Choosing moments to bound the energy of an acyclic C₁₂H₁₄ non-Kekulé diradical in the Hubbard model

The molecule is C₁₂H₁₄, with the SMILES [CH2]C=CC(=CC(=C)C=C)C([CH2])=C. Its 12 carbons, numbered in that order, have one π orbital each, and the 11 bonds are 1–2–…–7, 8–9, 10–11, 4–10, 6–8 and 10–12. The Hamiltonian is H = −t Σ hᵢⱼ + U Σ nᵢ↑nᵢ↓, where hᵢⱼ = Σσ (c†ᵢσ cⱼσ + h.c.) hops along a bond. Here t = 1 and U = 3, so energies are in units of t.

E₀ is the lowest energy of this finite lattice model with 12 π electrons. Which of nine families of constraints raise a lower bound on it most?

Bounds are rounded outwards (lower ones down, upper ones up), and in the table of candidates, shares between 1.5% and 2% are rounded down. Unless stated otherwise, gaps and percentages come from the printed numbers.

The Hückel levels are ±2.181, ±1.760, ±1.414, ±0.899, ±0.579 and 0 (twice), so 12 free electrons leave an open shell, with two in the two orbitals at 0, at a total of −13.67. With the interaction, the best determinant found, which breaks spin symmetry with |n↑ − n↓| up to 0.82, gives E₀ ≤ −6.4206, and a Lanczos vector of spin 0 over 853,776 determinants gives E₀ ≤ −7.4701. Their difference, 1.0495, serves as the correlation energy.

A ground state makes the matrix ⟨A†B⟩ positive semidefinite for A, B in any list of operators, and has ⟨A†(Σnᵢ − 12)⟩ = 0, so the least ⟨H⟩ under these conditions is a lower bound. The first list has 1, cᵢσ, nᵢ, nᵢ↑nᵢ↓, cᵢ↑cᵢ↓, the spins Sᵢ and their adjoints. Averaging over spin rotations, particle–hole conjugation and the symmetry (11↔12) leaves 265 unknown moments, and the bound is −13.6683, which up to rounding is no better than dropping the interaction. No state has the optimal moments found. They make atom 8 empty, single and double with probabilities p₀ = 0.000, p₁ = 1.000 and p₂ = 0.000, for which Cauchy–Schwarz limits √(⟨h₆₈⟩² + ⟨h₈₉⟩²) to √(8p₁)(√p₀ + √p₂) = 0.00, yet they have √(0.797² + 1.829²) = 2.00.

At atom 4 the equations of motion are
  [c₄↑, H] = −c₃↑ − c₅↑ − c₁₀↑ + 3n₄↓c₄↑,
  [n₄↓c₄↑, H] = 3n₄↓c₄↑ − (n₄↓c₃↑ − S⁻₄c₃↓ + c†₃↓c₄↑c₄↓) − (n₄↓c₅↑ − S⁻₄c₅↓ + c†₅↓c₄↑c₄↓) − (n₄↓c₁₀↑ − S⁻₄c₁₀↓ + c†₁₀↓c₄↑c₄↓).
They suggest some of these nine candidates, each taken together with adjoints, spin-rotated images and i ↔ j:
- Hubbard operators: nᵢ↓cᵢ↑ on the 12 atoms
- hops: Σσ c†ᵢσ cⱼσ on the 11 bonds
- triplet pairs: cᵢ↑cⱼ↑ on the 11 bonds
- spin-dressed electrons: Sᶻᵢcⱼ↑ + S⁻ᵢcⱼ↓ on the 11 bonds
- charge-dressed electrons: nᵢcⱼ↑ on the 11 bonds
- electron triples: cᵢ↑cᵢ↓cⱼ↑ on the 11 bonds
- spin-dressed Hubbard operators: Sᶻᵢ(nⱼ↓ − ½)cⱼ↑ + S⁻ᵢ(nⱼ↑ − ½)cⱼ↓ on the 11 bonds
- distant spin dressings: Sᶻᵢcₖ↑ + S⁻ᵢcₖ↓ on the 13 pairs i, k two bonds apart
- two-site density matrices: ρ ⪰ 0 on the 11 bonds

Each round tries every candidate left. The table gives the share of the remaining gap that it closes, and the best is kept. A row ends when its family is kept. We stop after six rounds. Figures for sets whose bounds aren't printed use unrounded values.

candidate | round 1 | round 2 | round 3 | round 4 | round 5 | round 6
Hubbard operators | 85%
hops | 50% | 0% | 0% | <0.1% | 0% | 1.6%
triplet pairs | 0% | 0% | 0% | 0% | 0% | 0%
spin-dressed electrons | 0% | 59%
charge-dressed electrons | 63% | 17% | 7% | 7% | 5%
electron triples | 0% | 0% | 0% | 0% | 0% | 0%
spin-dressed Hubbard operators | 0% | 24% | 25% | 28%
distant spin dressings | 0% | 40% | 56%
two-site density matrices | 40% | 0% | 0.1% | 0.1% | 5% | 7%

round | added | moments | largest block | seconds for the kept set | E₀ ≥ | gap/correlation energy
1 | Hubbard operators | 346 | 22 | 0.09 | −8.3786 | 87%
2 | spin-dressed electrons | 608 | 42 | 0.2 | −7.8445 | 36%
3 | distant spin dressings | 1114 | 65 | 0.9 | −7.6357 | 16%
4 | spin-dressed Hubbard operators | 1667 | 85 | 2.2 | −7.5894 | 11%
5 | charge-dressed electrons | 2344 | 105 | 5.8 | −7.5838 | 11%
6 | two-site density matrices | 2344 | 105 | 6.3 | −7.5761 | 10%

The spin-dressed electrons work together with the Hubbard operators: they raise the bound by under 0.001 in round 1, but by 0.5341 in round 2. Once the Hubbard operators are in, the gain from charge-dressed electrons falls from 3.923 to 0.159. Leaving one family out of the final set multiplies its gap by 5.7 (Hubbard operators), 2.0 (spin-dressed electrons), 1.99 (distant spin dressings), 1.44 (spin-dressed Hubbard operators), 1.07 (charge-dressed electrons) and 1.07 (two-site density matrices).

Here are some uncertified moments of the optima found, beside the symmetry-averaged trial state's. Spin correlations are left out where the energy needn't fix them yet.

moment | round 1 | round 2 | round 6 | trial state
⟨n₁↑n₁↓⟩ | 0.075 | 0.086 | 0.091 | 0.094
⟨n₂↑n₂↓⟩ | 0.125 | 0.127 | 0.132 | 0.133
⟨n₃↑n₃↓⟩ | 0.100 | 0.114 | 0.122 | 0.122
⟨n₄↑n₄↓⟩ | 0.129 | 0.141 | 0.152 | 0.153
⟨n₅↑n₅↓⟩ | 0.096 | 0.112 | 0.122 | 0.122
⟨h₁₂⟩ | 1.330 | 1.311 | 1.316 | 1.350
⟨h₂₃⟩ | 1.063 | 1.017 | 0.994 | 0.947
⟨h₃₄⟩ | 1.027 | 1.042 | 1.058 | 1.041
⟨h₄₅⟩ | 1.062 | 1.057 | 1.070 | 1.060
⟨h₄,₁₀⟩ | 0.761 | 0.749 | 0.723 | 0.710
⟨S₁·S₂⟩ | – | −0.438 | −0.421 | −0.438
⟨S₂·S₃⟩ | – | −0.290 | −0.246 | −0.220
⟨S₃·S₄⟩ | – | −0.297 | −0.268 | −0.256
⟨S₄·S₅⟩ | – | −0.304 | −0.269 | −0.263

The mean occupations per one-electron orbital, each rounded on its own, are:

level | round 1 | round 2 | round 6 | trial state
−2.181 | 1.946 | 1.910 | 1.912 | 1.910
−1.760 | 1.920 | 1.890 | 1.888 | 1.880
−1.414 | 1.883 | 1.859 | 1.851 | 1.844
−0.899 | 1.768 | 1.796 | 1.791 | 1.780
−0.579 | 1.611 | 1.693 | 1.696 | 1.694
0.000 | 1.000 | 1.000 | 1.000 | 1.000
0.579 | 0.389 | 0.307 | 0.304 | 0.305
0.899 | 0.232 | 0.204 | 0.209 | 0.220
1.414 | 0.117 | 0.141 | 0.149 | 0.156
1.760 | 0.080 | 0.110 | 0.112 | 0.120
2.181 | 0.054 | 0.090 | 0.088 | 0.090

With the multipliers checked in interval arithmetic, the families kept give −7.5761 ≤ E₀ ≤ −7.4701. For other values of U, here is the bracket with the first list and Hubbard operators, and the share of it that one more family closes.

U | 1 | 2 | 4 | 8 | 16
E₀ ≤ | −11.117 | −9.068 | −6.247 | −3.590 | −1.873
E₀ ≥ | −11.448 | −9.724 | −7.313 | −4.697 | −2.621
hops | 0% | 0% | 0% | 0% | 0%
triplet pairs | 0% | 0% | 0% | 0% | 0%
spin-dressed electrons | 60% | 59% | 58% | 59% | 61%
charge-dressed electrons | 14% | 16% | 19% | 20% | 17%
electron triples | 0% | 0% | 0% | 0% | 0%
spin-dressed Hubbard operators | 14% | 19% | 29% | 53% | 64%
distant spin dressings | 55% | 47% | 35% | 22% | 11%
two-site density matrices | 0% | 0% | 0% | 0% | 0%